Bounds on ground-state correlations in the Hubbard model on a chain with four-rings, hexagons and four sites per cell at n = 1

Spin-½ electrons move on an infinite one-dimensional lattice with sites A, B, C and D in each cell. Each cell's bonds, with the far end's cell offset in brackets, are of three types:
  α: A–C, A–D
  β: B–C, D–B(1)
  γ: A–D(1), C–A(1)
Coordination numbers are 4 for A, 2 for B, and 3 for C and D.

  H = −Σ_bonds t T_ij + Σ_sites (U/2) q_i²,

with T_ij = Σ_σ (c†_iσ c_jσ + h.c.) and q_i = n_i − 1. Here t = 1 and U = 10. There is n = 1 electron per site, and e is the ground-state energy per site. What can be proved about ⟨q(A0)²⟩ and ⟨T(A0,C0)⟩ and about other local means, in any ground state averaged over the translations and point symmetries of H? Sites are named by position, so B1 is site B of cell 1.

Bounds and proved ranges are rounded outwards (lower ends down, upper ends up). Percentages and ratios come from the printed numbers.

Averaging also over spin rotations and the particle–hole symmetry changes none of the means bounded here. The state's expectation values (moments) have the given density, and obey four more kinds of constraint. Minimizing and maximizing a mean over all symmetric moments that do so is a semidefinite program, whose dual certifies the range.

Positivity: ⟨O†O⟩ ≥ 0 for every O on one bond, and for all linear combinations of the following. Operators are taken from windows: those of radius 0 to 2, counted in bonds, around the sites B0 C0 hold 2, 5 and 12 sites. The largest supplies c_i; b_i. That of radius 1 supplies S_i; {n_i, n_i²}; c_i c_i; c†_i c_j; c_i c_j; q_i c_j; S_i c_j; c†_i c_j c_j; S_i S_j; c†_i c_j c_k; S_i c_l. Here a pair i, j is a bond; a triple i, j, k is any three connected sites; l is two bonds from i; b_iσ = (2n_i,−σ − 1)c_iσ; S is the spin. Adjoints and all spin components are included. Positivity is also imposed for all O on the sites A0 B0 C0 and A0 C0 D1. These involve 790 moments and give e ≥ −0.4200.

Energy: a ground state lies below every trial state. Uncorrelated sites, filled at random so as to minimize just the on-site terms, have energy 0. A Hartree–Fock state (local spins up to 0.48, hardly any net spin) gives e ≤ −0.2919. Matrix-product states of bond dimension 16, 40 and 100 give e ≤ −0.3128, −0.3439 and −0.3509. So the moments' energy is held below −0.3509.

Stationarity: ⟨[H, O]⟩ = 0 for every number-conserving O. A search among O of low degree gave 33 independent equations with no new moments, raising the bound to −0.4160. Of six simple examples, the two most violated without stationarity follow. We write P_ij = c†_i↑ c†_i↓ c_j↓ c_j↑ + h.c., X_ij = Σ_σ (c†_iσ c_jσ + h.c.)(n_i,−σ − ½), Y_ij = Σ_σ (c†_iσ c_jσ + h.c.)(n_i,−σ − n_j,−σ)², S_ij = ½ c†_i σ c_j + h.c. (σ being the Pauli matrices) and R_kij = c†_k↑ c†_k↓ (c_i↓ c_j↑ + c_j↓ c_i↑) + h.c.
O = Σ_σ (n_i,−σ − ½) c†_iσ c_jσ − h.c., with i = A1, j = D2, gives after merging equivalent terms
  −1 + 2⟨q(A1)²⟩ + ⟨X(A1,A2)⟩ − ⟨q(A1) q(D2)⟩ + 4⟨S(A1)·S(D2)⟩ + 2⟨P(A1,D2)⟩ + 5⟨Y(A1,D2)⟩ + ⟨X(A1,B3)⟩ − 0.5⟨q(A1) T(C1,D2)⟩ + 2⟨S(A1)·S(C1,D2)⟩ + ⟨R(A1,C1,D2)⟩ − 0.5⟨q(A1) T(D1,D2)⟩ + 2⟨S(A1)·S(D1,D2)⟩ + ⟨R(A1,D1,D2)⟩ − 0.5⟨q(A1) T(C0,D2)⟩ + 2⟨S(A1)·S(C0,D2)⟩ + ⟨R(A1,C0,D2)⟩ = 0.
Without stationarity, the moments found at the lowest and highest ⟨q(A0)²⟩ make it −1.73 and 1.31.
O = Σ_σ (n_i,−σ − ½) c†_iσ c_jσ − h.c., with i = A1, j = C1, gives after merging equivalent terms
  −1 + 2⟨q(A1)²⟩ + ⟨X(A1,B1)⟩ − ⟨q(A1) q(C1)⟩ + 4⟨S(A1)·S(C1)⟩ + 2⟨P(A1,C1)⟩ + 5⟨Y(A1,C1)⟩ + ⟨X(A1,A2)⟩ − 0.5⟨q(A1) T(C1,D1)⟩ + 2⟨S(A1)·S(C1,D1)⟩ + ⟨R(A1,C1,D1)⟩ − 0.5⟨q(A1) T(C1,D2)⟩ + 2⟨S(A1)·S(C1,D2)⟩ + ⟨R(A1,C1,D2)⟩ − 0.5⟨q(A1) T(C0,C1)⟩ + 2⟨S(A1)·S(C0,C1)⟩ + ⟨R(A1,C0,C1)⟩ = 0.
Without stationarity, the moments found at the lowest and highest ⟨q(A0)²⟩ make it −1.70 and 1.15.

Stability: the state is a ground state of H − μN for some chemical potential μ, so ⟨O†[H − μN, O]⟩ ≥ 0. This is imposed for linear combinations of one-site operators from the window of radius 1. Particle–hole symmetry allows μ = 0, so they may add or remove particles. For Hermitian O it is the sum rule ⟨[O, [H, O]]⟩ ≥ 0:
  O = q(A0) gives 2⟨T(A0,C0)⟩ + 2⟨T(A0,D1)⟩ ≥ 0.

The table has the proved ranges as constraints are added, and then as some are weakened again.
constraints | ⟨q(A0)²⟩ | ⟨T(A0,C0)⟩ | seconds
single bonds and energy | 0.000 to 0.675 | −0.702 to 2.000 | <0.1
positivity and energy | 0.020 to 0.199 | 0.122 to 0.873 | 2
+ stationarity | 0.034 to 0.178 | 0.143 to 0.722 | 2
+ stability | 0.034 to 0.178 | 0.143 to 0.722 | 3
all four, with the mean-field ceiling −0.2919 | 0.019 to 0.226 | 0.004 to 0.785 | 3
no energy ceiling | 0.000 to 0.261 | −0.117 to 0.864 | 3
no energy ceiling and no stability | 0.000 to 1.000 | −1.098 to 1.098 | 2
For ⟨q(A0)²⟩, stationarity narrows the range by 20%. With no ceiling it is 1.8 times as wide, and there stability cuts 74% of the range. For ⟨T(A0,C0)⟩, stationarity narrows the range by 23%. With no ceiling it is 1.7 times as wide, and there stability cuts 55% of the range.

With all constraints, the proved ranges are these, beside uncertified values.
mean | bonds apart | proved range | best trial state | mean field
⟨q(A0)²⟩ | 0 | 0.034 to 0.178 | 0.077 | 0.072
⟨q(B0)²⟩ | 0 | 0.021 to 0.094 | 0.050 | 0.039
⟨q(C0)²⟩ | 0 | 0.051 to 0.119 | 0.064 | 0.055
⟨T(A0,C0)⟩ | 1 | 0.143 to 0.722 | 0.432 | 0.374
⟨T(B0,C0)⟩ | 1 | 0.238 to 0.683 | 0.510 | 0.389
⟨T(C0,A1)⟩ | 1 | 0.144 to 0.733 | 0.396 | 0.374
⟨S(A0)·S(C0)⟩ | 1 | −0.611 to 0.105 | −0.309 | −0.231
⟨S(B0)·S(C0)⟩ | 1 | −0.470 to −0.012 | −0.402 | −0.241
⟨S(C0)·S(A1)⟩ | 1 | −0.614 to 0.102 | −0.273 | −0.231
⟨S(A0)·S(B0)⟩ | 2 | −0.432 to 0.229 | 0.168 | 0.222
⟨S(A0)·S(A1)⟩ | 2 | −0.460 to 0.231 | 0.170 | 0.214
⟨S(B0)·S(A1)⟩ | 2 | −0.431 to 0.229 | 0.146 | 0.222
⟨q(B0) q(C0)⟩ | 1 | −0.043 to −0.006 | −0.023 | −0.019
⟨q(C0) q(A1)⟩ | 1 | −0.056 to 0.007 | −0.017 | −0.017
⟨q(A0) q(C0)⟩ | 1 | −0.055 to 0.007 | −0.019 | −0.018
⟨q(D0) q(C1)⟩ | 2 | −0.045 to 0.041 | −0.001 | −0.0002

The sign of the spin correlation is antiferromagnetic for ⟨S(B0)·S(C0)⟩, and left open for ⟨S(A0)·S(C0)⟩, ⟨S(C0)·S(A1)⟩, ⟨S(A0)·S(B0)⟩, ⟨S(A0)·S(A1)⟩ and ⟨S(B0)·S(A1)⟩. The ranges exclude none of the mean-field values. The energy itself is known to 19% of the 0.3509 gained over the uncorrelated sites: −0.4160 ≤ e ≤ −0.3509.